One electron on the bare nuclei of C₅H₆ (SMILES C=CC#CC)

The 11 nuclei of C₅H₆ are fixed by this idealized Z-matrix, in bohr and degrees:
C1
C2 C1 2.55
C3 C2 2.7 C1 122
C4 C3 2.25 C2 180
C5 C4 2.75 C3 180
H6 C1 2.05 C2 121 C3 180
H7 C1 2.05 C2 122 C3 0
H8 C2 2.05 C1 120 H6 0
H9 C5 2.05 C4 111 C1 15
H10 C5 2.05 C4 111 H9 120
H11 C5 2.05 C4 111 H9 −120
One nonrelativistic electron in ℝ³ has H = −½Δ − Σ Zᵢ/rᵢ in atomic units. We enclose the deepest levels of this ion, C₅H₆³⁵⁺.

Bounds are rounded outwards (lower ones down, upper ones up). Percentages come from the printed numbers.

Near a nucleus Z, the other 10 attract by Φ + U₁ + U₂ + …, where the multipole Uₗ has the angular mean square (Mₗrˡ)²/(2l+1), so M₁ is the field. Its 1s level should be near e = −Z²/2 − Φ. Distances are shown rounded, but all sums use them unrounded.
C1: Φ = 6/2.55 + 6/4.59 + 6/6.66 + 6/9.31 + 2×1/2.05 + 1/3.99 + 1/9.80 + 1/10.5 + 1/10.3 ≈ 6.725, so e ≈ −24.725. The fields, 0.92 from C2, 0.28 from C3, 0.24 from H6, 0.24 from H7 and 6 more, combine to M₁ = 1.18; M₂ = 0.441 and M₃ = 0.210.
C2: Φ = 6/2.55 + 6/2.7 + 6/4.95 + 6/7.7 + 1/4.01 + 1/4.03 + 1/2.05 + 3×1/8.65 ≈ 7.899, so e ≈ −25.899. The fields, 0.92 from C1, 0.82 from C3, 0.24 from C4, 0.24 from H8 and 6 more, combine to M₁ = 0.863; M₂ = 0.504 and M₃ = 0.261.
C3: Φ = 6/4.59 + 6/2.7 + 6/2.25 + 6/5 + 1/6.46 + 1/5.10 + 1/4.09 + 3×1/6.05 ≈ 8.487, so e ≈ −26.487. The fields, 1.2 from C4, 0.82 from C2, 0.28 from C1, 0.24 from C5 and 6 more, combine to M₁ = 0.360; M₂ = 0.948 and M₃ = 0.126.
C4: Φ = 6/6.66 + 6/4.95 + 6/2.25 + 6/2.75 + 1/8.62 + 1/6.73 + 1/6.18 + 3×1/3.98 ≈ 8.142, so e ≈ −26.142. The fields, 1.2 from C3, 0.79 from C5, 0.24 from C2, 0.14 from C1 and 6 more, combine to M₁ = 0.656; M₂ = 0.920 and M₃ = 0.138.
C5: Φ = 6/9.31 + 6/7.7 + 6/5 + 6/2.75 + 1/11.3 + 1/9.08 + 1/8.85 + 3×1/2.05 ≈ 6.581, so e ≈ −24.581. The fields, 0.79 from C4, 0.24 from C3, 0.24 from H9, 0.24 from H10 and 6 more, combine to M₁ = 0.977; M₂ = 0.252 and M₃ = 0.218.

Cutting space into disjoint balls and their exterior, with Neumann conditions, lowers every level. For a nucleus alone in a ball of radius d, the slopes of hydrogen's regular s and p solutions at Zd give floors, in units of Z²: C (d = 0.9) has its first two levels above −0.504×36 and −0.183×36; H (d = 0.6) has no level under −2.557. In C3's ball the others attract by at most Σ Z/(distance − 0.9) ≈ 6/3.69 + 6/1.8 + 6/1.35 + 6/4.1 + 1/5.56 + 1/4.20 + 1/3.19 + 3×1/5.15, which rounds up to 12.2. The exterior's potential is harmonic, so it is lowest on some ball's surface. For each ball, here are that attraction, the floors under its first two levels, and the floor under the potential on its surface.
ball | others | first | second | surface
C1 | 9.5 | −27.7 | −16.1 | −16.2
C2 | 11.3 | −29.5 | −17.9 | −18.0
C3 | 12.2 | −30.4 | −18.8 | −18.9
C4 | 11.7 | −29.9 | −18.3 | −18.4
C5 | 9.3 | −27.5 | −15.9 | −16.0
H8 (the worst H) | 10.2 | −12.8 | – | −11.9
So at most 5 levels lie under ρ = −18.9, set by C3's surface, and the ground energy is at least −30.4, against −648 for the united atom.

With that count, Temple's lower bound lies about σ²/(−18.9 − e) under the energy of a trial function with variance σ². A plain 1s has σ² ≈ M₁²/Z² + 9M₂²/2Z⁴ + 45M₃²/Z⁶. The factor 1 + Σ Uₗ(1/(lZ²) + r/((l+1)Z)), over l ≤ L, cancels those multipoles and gains about 9M₁²/4Z⁴ + 15M₂²/2Z⁶ + 525M₃²/8Z⁸.
C1: σ² ≈ 1.18²/36 + 0.441²/288 + 0.210²/1037 ≈ 0.039, and with every remainder bounded it is at most 0.040, costing 0.040/5.83 = 0.0069. Polarizing gains 0.0024 + 3.1×10⁻⁵ + 1.7×10⁻⁶, and leaves σ² ≤ 0.0011, 0.00014, 7.3×10⁻⁵ for L = 1, 2, 3.
C2: σ² ≈ 0.863²/36 + 0.504²/288 + 0.261²/1037 ≈ 0.022, and with every remainder bounded it is at most 0.022, costing 0.022/7.00 = 0.0031. Polarizing gains 0.0013 + 4.1×10⁻⁵ + 2.7×10⁻⁶, and leaves σ² ≤ 0.0011, 0.00012, 2.5×10⁻⁵ for L = 1, 2, 3.
C3: σ² ≈ 0.360²/36 + 0.948²/288 + 0.126²/1037 ≈ 0.0067, and with every remainder bounded it is at most 0.0069, costing 0.0069/7.59 = 0.00091. Polarizing gains 0.00023 + 0.00014 + 6.2×10⁻⁷, and leaves σ² ≤ 0.0033, 6.2×10⁻⁵, 3.5×10⁻⁵ for L = 1, 2, 3.
C4: σ² ≈ 0.656²/36 + 0.920²/288 + 0.138²/1037 ≈ 0.015, and with every remainder bounded it is at most 0.016, costing 0.016/7.24 = 0.0022. Polarizing gains 0.00075 + 0.00014 + 7.4×10⁻⁷, and leaves σ² ≤ 0.0033, 8.6×10⁻⁵, 4.9×10⁻⁵ for L = 1, 2, 3.
C5: σ² ≈ 0.977²/36 + 0.252²/288 + 0.218²/1037 ≈ 0.027, and with every remainder bounded it is at most 0.028, costing 0.028/5.68 = 0.0049. Polarizing gains 0.0017 + 1.0×10⁻⁵ + 1.9×10⁻⁶, and leaves σ² ≤ 0.00044, 0.00011, 4.1×10⁻⁵ for L = 1, 2, 3.

Lehmann's method treats the 5 functions together: if (H−λ)(H−ρ) is negative on the span of m of them, m levels lie between λ and ρ. Terms between sites are bounded by Cauchy–Schwarz. This and Ritz's upper bounds take 0.6 s of interval arithmetic. The table has each level's enclosure without polarization, its widths before rounding as L grows, and the best enclosure.
level | near | L=0 | widths at L=1, 2, 3 | best | width/Φ
1 | C3 | [−26.48834, −26.48739] | 0.0005, 3×10⁻⁵, 2×10⁻⁵ | [−26.48779, −26.48776] | 0.0004%
2 | C4 | [−26.1444, −26.1422] | 0.0005, 3×10⁻⁵, 3×10⁻⁵ | [−26.14320, −26.14317] | 0.0004%
3 | C2 | [−25.9018, −25.8985] | 0.0001, 2×10⁻⁵, 5×10⁻⁶ | [−25.899918, −25.899912] | 8×10⁻⁵%
4 | C1 | [−24.7323, −24.7253] | 0.0002, 2×10⁻⁵, 1×10⁻⁵ | [−24.72785, −24.72783] | 0.0003%
5 | C5 | [−24.5856, −24.5807] | 8×10⁻⁵, 2×10⁻⁵, 7×10⁻⁶ | [−24.582448, −24.582440] | 0.0001%

The C levels spread over at least 1.90, from C3 up to C5. To more digits C1's e is in [−24.7253587, −24.7253586], so level 4 lies between 0.00247 and 0.00250 below it. The balls' −30.4 was 15% too low.